Where are the electrons of the curium atom?

The curium atom has 96 electrons and a fixed nucleus, with H = Σᵢ(−½∇ᵢ² − 96/rᵢ) + W (continuum, nonrelativistic, atomic units), where W sums 1/rᵢⱼ over 4560 pairs. Let n count the electrons within R of the nucleus. Bound ⟨n⟩ in an exact ground state, of energy E, for R = 0.021, 0.071, 0.18, 0.51 and 3.7 bohr.

Bounds are rounded outwards (lower ones down, upper ones up). The gap and percentages come from the printed numbers.

The Hartree–Fock determinant [Rn] 5f⁹ 7s ⁷H° gives E ≤ −28392. So for any number t, a lower bound L on H + tn gives, in the ground state, t⟨n⟩ ≥ L − E ≥ L + 28392. Smearing the 96 electrons to Gaussians of width s lowers their repulsion, and their difference from a screening charge (charges q shaped like exp(−r²/a²)) has a positive Coulomb energy. Dropping that square gives Onsager's inequality W ≥ Σᵢu(rᵢ) − D, with u(r) = maxₛ[Σq erf(r/√(a² + s²))/r − 1/(√(2π)s)] and D = ΣΣqq′/√(π(a² + a′²)). That leaves independent electrons, whose lowest levels we add up. At t = 0, (q, a) = (3.8, 0.022), (16, 0.083), (38.9, 0.26), (35.2, 0.86) gives D ≤ 11031.12 (the unrounded sum of self-energies near 262, 1230, 2322, 575 and cross terms near 799, 639, 175, 2573, 736, 1720). At a few radii, with one term for each Gaussian and the smeared electron's self-energy last, adding the terms as rounded:

r | best s | u(r) | screened charge 96 − ru
0.01 | 0.011 | 165 + 215 + 169 + 46 − 36 = 559 | 90.4
0.03 | 0.016 | 112 + 205 + 168 + 46 − 25 = 506 | 80.8
0.1 | 0.035 | 38.0 + 141.4 + 159.6 + 45.9 − 11.4 = 373.5 | 58.7
0.3 | 0.082 | 12.7 + 53.3 + 114.2 + 44.2 − 4.9 = 219.5 | 30.2
1 | 0.29 | 3.80 + 16.00 + 38.89 + 31.00 − 1.38 = 88.31 | 7.7
3 | 1.2 | 1.27 + 5.33 + 12.96 + 11.69 − 0.33 = 30.92 | 3.2
10 | 4.2 | 0.380 + 1.599 + 3.887 + 3.517 − 0.095 = 9.288 | 3.1

Lower bounds on the filled levels of −½∇² − 96/r + u are 1s² −4064.84, 2s² −716.38, 2p⁶ −696.09, 3s² −184.90, 3p⁶ −174.40, 3d¹⁰ −154.27, 4s² −48.10, 4p⁶ −43.09, 4d¹⁰ −33.61, 4f¹⁴ −20.41, 5s² −10.67, 5p⁶ −8.62, 5d¹⁰ −4.98, 6s² −1.72, 6p⁶ −1.23, 5f¹⁰ −0.75, so E ≥ −17815.64 − 11031.12 ≥ −28847. That gap, 455 or 1.6% of the upper bound's size, gets divided by t, so t can't be small, while a large t distorts the atom.

The term tn is a barrier of radius R for t > 0, which bounds the count from below, and a well for t < 0, which bounds it from above. The screening is refitted each time. The table has the best t tried from a round series, and, if that gives information, a smaller and a larger one.

R | t | L | count
0.021 | 1000 | −26923 | ≥ 1.4
0.021 | 2000 | −25210 | ≥ 1.5
0.021 | 5000 | −21696 | ≥ 1.3
0.021 | −1000 | −31002 | ≤ 2.7
0.021 | −2000 | −33438 | ≤ 2.6
0.021 | −5000 | −43395 | ≤ 3.1
0.071 | 200 | −26924 | ≥ 7.3
0.071 | 500 | −24430 | ≥ 7.9
0.071 | 1000 | −21616 | ≥ 6.7
0.071 | −150 | −30433 | ≤ 13.7
0.071 | −300 | −32162 | ≤ 12.6
0.071 | −700 | −37596 | ≤ 13.2
0.18 | 70 | −26986 | ≥ 20.0
0.18 | 150 | −25090 | ≥ 22.0
0.18 | 300 | −22499 | ≥ 19.6
0.18 | −70 | −30905 | ≤ 35.9
0.18 | −150 | −33576 | ≤ 34.6
0.18 | −300 | −39476 | ≤ 37.0
0.51 | 20 | −27663 | ≥ 36.4
0.51 | 50 | −26086 | ≥ 46.1
0.51 | 100 | −24126 | ≥ 42.6
0.51 | −20 | −30092 | ≤ 85.0
0.51 | −50 | −32166 | ≤ 75.5
0.51 | −100 | −36426 | ≤ 80.4
3.7 | 15 | −27609 | ≥ 52.2
3.7 | 30 | −26543 | ≥ 61.6
3.7 | 70 | −24170 | ≥ 60.3
3.7 | −700 | −96047 | ≤ 96.7 (no information)

For the barrier of height 2000 and radius 0.021, (q, a) = (3.6, 0.026), (16, 0.086), (38.8, 0.26), (35.5, 0.86) gives D ≤ 10804.57 and, per electron, the lower bounds 1s² −2706.83, 2p⁶ −638.42, 2s² −605.04, 3s² −161.03, 3p⁶ −160.20, 3d¹⁰ −157.14, 4s² −41.87, 4p⁶ −39.41, 4d¹⁰ −34.47, 4f¹⁴ −21.18, 5s² −9.02, 5p⁶ −7.71, 5d¹⁰ −5.20, 6s² −1.49, 6p⁶ −1.14, 5f¹⁰ −0.86, so H + tn ≥ −14405.06 − 10804.57 ≥ −25210. Hence ⟨n⟩ ≥ (−25210 + 28392)/2000 ≥ 1.5.

For the well of depth 2000 and radius 0.021, (q, a) = (4.8, 0.021), (15.7, 0.083), (38.8, 0.26), (34.8, 0.87) gives D ≤ 11405.00 and, per electron, the lower bounds 1s² −5640.81, 2p⁶ −822.49, 2s² −785.33, 3p⁶ −202.10, 3s² −198.32, 3d¹⁰ −149.60, 4s² −51.38, 4p⁶ −50.15, 4d¹⁰ −32.16, 4f¹⁴ −19.03, 5s² −11.48, 5p⁶ −10.37, 5d¹⁰ −4.60, 6s² −1.76, 6p⁶ −1.35, 7s² −0.59, 6d⁸ −0.55, so H + tn ≥ −22032.52 − 11405.00 ≥ −33438. Hence ⟨n⟩ ≤ (−33438 + 28392)/(−2000) ≤ 2.6.

Taking the best rows, and that the count lies between 0 and 96:

R | subshells with ⟨r⟩ < R | determinant's count | certified count | enclosed charge 96 − ⟨n⟩
0.021 | 1s | 2.0 | 1.5 to 2.6 | 93.4 to 94.5
0.071 | 1s 2s 2p | 10.0 | 7.9 to 12.6 | 83.4 to 88.1
0.18 | 1s 2s 2p 3s 3p 3d | 27.5 | 22.0 to 34.6 | 61.4 to 74.0
0.51 | 1s 2s 2p 3s 3p 3d 4s 4p 4d 4f | 60.0 | 46.1 to 75.5 | 20.5 to 49.9
3.7 | 1s 2s 2p 3s 3p 3d 4s 4p 4d 4f 5s 5p 5d 5f 6s 6p | 95.0 | 61.6 to 96.0 | 0.0 to 34.4

The intervals span 55%, 47%, 46%, 49% and 36% of the determinant's counts. On average at most 34.4 electrons lie beyond 3.7 bohr.